Weighted clusters for the spin-1 bilinear-biquadratic model on the trellis lattice, J = (1, 1, 1), b = 1.5

Spins 1 sit on the infinite trellis lattice (3³.4²). Its 2D cell has two sites (A1, A2), and A1(1,0) is A1 shifted by (1,0) cells. Each cell's five bonds form three symmetry classes:
class 1, J₁ = 1: A1–A1(1,0), A2–A2(1,0) (making chains)
class 2, J₂ = 1: A1–A2, A1–A2(1,0) (making chains)
class 3, J₃ = 1: A1–A2(0,1) (making dimers)
H = Σ J [Sᵢ·Sⱼ + b (Sᵢ·Sⱼ)²] counts each bond once, with b = 1.5 and ħ = 1. Bound the ground-state energy per site, e.

Bounds are rounded outwards (lower ones down, upper ones up). Unless stated otherwise, gaps and percentages come from the printed numbers.

Let c₁, c₂, c₃ be the means of ⟨S·S⟩ over each class and q₁, q₂, q₃ those of ⟨(S·S)²⟩ over each class. Then e = c₁ + c₂ + 0.5 c₃ + 1.5 q₁ + 1.5 q₂ + 0.75 q₃. One bond has S·S = −2, −1, 1 at total spin 0, 1, 2, with levels 4, 0.5, 2.5. Term by term, e ≥ (5/2) × 0.5 = 1.2500.

Any state bounds e from above. These repeat a unit along the given cell vectors, perhaps with commuting or disjoint gates on top, so that interval arithmetic can evaluate them on the infinite lattice.
optimized unit | repeated by | e ≤
six unentangled spins | (3,0) (1,−1) | 3.75 + 10⁻⁶
one 10-site and one 8-site cluster | (4,−1) (1,2) | 3.3499
one 10-site and one 8-site cluster joined by four 3-site and three 2-site gates | (4,−1) (1,2) | 3.2764

For Anderson's cluster bound, spread one cell's total couplings, 2 for c₁, 2 for c₂, 1 for c₃, 3 for q₁, 3 for q₂ and 1.5 for q₃, over the matching terms in a cluster, to make an operator W. Averaged over its symmetry copies, ⟨W⟩ = 2e in the ground state, so e ≥ λ/2 for its lowest eigenvalue λ. The weights can be tuned, and other terms added with weights that cancel over equivalent places, since neither changes that average. These are five of 28 clusters tried with tuned weights, each the best trade-off of bound and simplicity in its size range, except IV, picked as a weaker contrast:
I, A1 with two of its five neighbours and two further sites: A1, A2, A2(1,0), A1(0,−1), A1(1,−1)
II, A1 with its five neighbours: A1, A2(0,1), A2, A2(1,0), A1(1,0), A1(−1,0)
III, A1 with its five neighbours and two further sites: A1, A2(0,1), A2, A2(1,0), A1(1,0), A1(−1,0), A2(−1,0), A2(2,0)
IV, a square with two of its ten neighbours and two further sites: A1, A1(1,0), A2(1,1), A2(0,1), A1(0,1), A2(1,0), A1(1,−1), A2(0,2)
V, A1 with its five neighbours and four further sites: A1, A2(0,1), A2, A2(1,0), A1(1,0), A1(−1,0), A2(1,1), A2(−1,1), A2(−1,0), A2(2,0)

The table has certified lower bounds on e, with the number of free weights in brackets. The gap is from a row's best bound to the best trial state's energy, relative to 1.7236, that state's depth below the infinite-temperature energy 5.
cluster | sites | bonds by class | equal weights | tuned weights | added pair terms | added four-site terms | gap | seconds
I | 5 | 2+2+2 | 1.9156 | 1.9157 (2) | none free | none free | 79% | 0.1
II | 6 | 3+4+1 | 2.6647 | 2.8068 (4) | none free | none free | 27% | 0.2
III | 8 | 5+6+1 | 2.4913 | 2.8817 (8) | 2.8964 (12) | 2.9052 (30) | 22% | 3
IV | 8 | 2+4+4 | 1.9227 | 1.9380 (2) | 1.9432 (4) | none free | 77% | 0.5
V | 10 | 7+6+3 | 2.7411 | 2.9295 (12) | 2.9563 (26) | not run | 19% | 34
On V, tuned weights close 35% of the gap from 2.7411 and added pair terms 5.0%. The 6 sites of II beat the 8 of IV by 0.8636.

Number the sites of V from 1 to 10. Each row's terms share its weight evenly.
for | terms | equal weight | mean in a ground state of that W | tuned weight
c₁ | 1–5, 1–6 | 4/7 | −0.239 | 1.37
c₁ | 2–7, 2–8 | 4/7 | −0.798 | 0.15
c₁ | 3–4 | 2/7 | −0.198 | 0.17
c₁ | 3–9, 4–10 | 4/7 | −0.672 | 0.31
c₂ | 1–3, 1–4 | 2/3 | −0.407 | 1.33
c₂ | 3–6, 4–5 | 2/3 | −0.804 | 0.25
c₂ | 5–10, 6–9 | 2/3 | −0.699 | 0.42
c₃ | 1–2 | 1/3 | −0.295 | 0.69
c₃ | 5–7, 6–8 | 2/3 | −0.325 | 0.31
q₁ | 1–5, 1–6 | 6/7 | 1.159 | 1.97
q₁ | 2–7, 2–8 | 6/7 | 1.019 | 0.24
q₁ | 3–4 | 3/7 | 1.179 | 0.31
q₁ | 3–9, 4–10 | 6/7 | 1.049 | 0.48
q₂ | 1–3, 1–4 | 1 | 1.121 | 1.99
q₂ | 3–6, 4–5 | 1 | 1.026 | 0.56
q₂ | 5–10, 6–9 | 1 | 1.032 | 0.45
q₃ | 1–2 | 0.5 | 1.113 | 0.95
q₃ | 5–7, 6–8 | 1 | 1.096 | 0.55
Equal weights let c₁ be −0.798 on 2–7 but −0.198 on the equivalent 3–4. Tuning gives these two terms the weights 0.075 and 0.17, and both means become −0.402 in a mixture of the tuned W's lowest states. For total Sᶻ = 0, 1, 2, 3, 4, W's lowest levels are 5.8590, 5.8590, 5.9258, 5.9415, 6.0771, and no other sector goes below the least of them. With these rounded weights, interval Cholesky factorization proves W ≥ 5.8590, so e ≥ 2.9295.

That optimum still tells apart operators that the lattice makes equivalent. Added terms equalize the sets (a), (b) and (c) in turn, each the best of up to four tried, using six of the 14 further free weights.
set | added terms | mean just before its turn | weight
(a) | S·S on 3–10, 4–9 | −0.167 | −0.003
(a) | S·S on 5–6 | −0.146 | 0.039
(a) | S·S on 7–8 | −0.539 | −0.036
(b) | S·S on 2–3, 2–4 | −0.091 | −0.032
(b) | S·S on 3–8, 4–7 | 0.027 | 0.062
(b) | S·S on 7–10, 8–9 | −0.250 | −0.03
(c) | (S·S)² on 3–10, 4–9 | 1.173 | −0.039
(c) | (S·S)² on 5–6 | 1.209 | 0.085
(c) | (S·S)² on 7–8 | 1.067 | −0.046
The 18 earlier weights are now 1.346, 0.152, 0.167, 0.335, 1.252, 0.318, 0.43, 0.604, 0.396, 1.954, 0.235, 0.322, 0.489, 1.944, 0.542, 0.514, 0.91, 0.59. With this rounding, W ≥ 5.8794, so e ≥ 2.9397, a gain of 0.0102. With unrounded weights, the three steps bring 37%, 35% and 28% of the gain. The table's 2.9563 comes from a separate certificate, with all 26 free weights tuned to seven decimals.

The best lower bound is the table's entry for V with added pair terms, whose certificate isn't printed. So 2.9563 ≤ e ≤ 3.2764, which is 0.4736 to 0.7937 below the unentangled state's 3.75. Diagonalizing 12 sites with periods (3,0) (1,−2) gives an uncertified 2.9747.
uncertified mean | optimum of cluster V | best trial state | difference × coefficient in e
c₁ | −0.3998 | −0.3142 | 0.0856
c₂ | −0.5176 | −0.4181 | 0.0995
c₃ | −0.4019 | −0.1442 | 0.1289
q₁ | 1.1008 | 1.0914 | −0.0141
q₂ | 1.0835 | 1.0663 | −0.0258
q₃ | 1.0644 | 1.1257 | 0.0460
The last column adds up to 0.3201, which is cluster V's gap.

Retuning cluster III, without added terms, at other values of b gives these bounds, beside some of its uncertified means:
b | e ≥ | q₁ | q₂ | q₃
0 | −2.1561 | 2.11 | 1.40 | 2.43
0.5 | −0.0544 | 1.45 | 1.28 | 1.74
1 | 1.5089 | 1.15 | 1.15 | 1.14
2 | 4.2006 | 1.05 | 1.06 | 1.01
2.5 | 5.4977 | 1.03 | 1.04 | 1.01
3.5 | 8.0584 | 1.02 | 1.03 | 1.00
Used as a trial state at another b, the original ground state has energy e + (q₁ + q₂ + 0.5 q₃)(b − 1.5), which can't be below that row's bound. Since e ≤ 3.2764, b = 0.5 gives q₁ + q₂ + 0.5 q₃ ≤ (−0.0544 − 3.2764)/(−1) ≤ 3.331.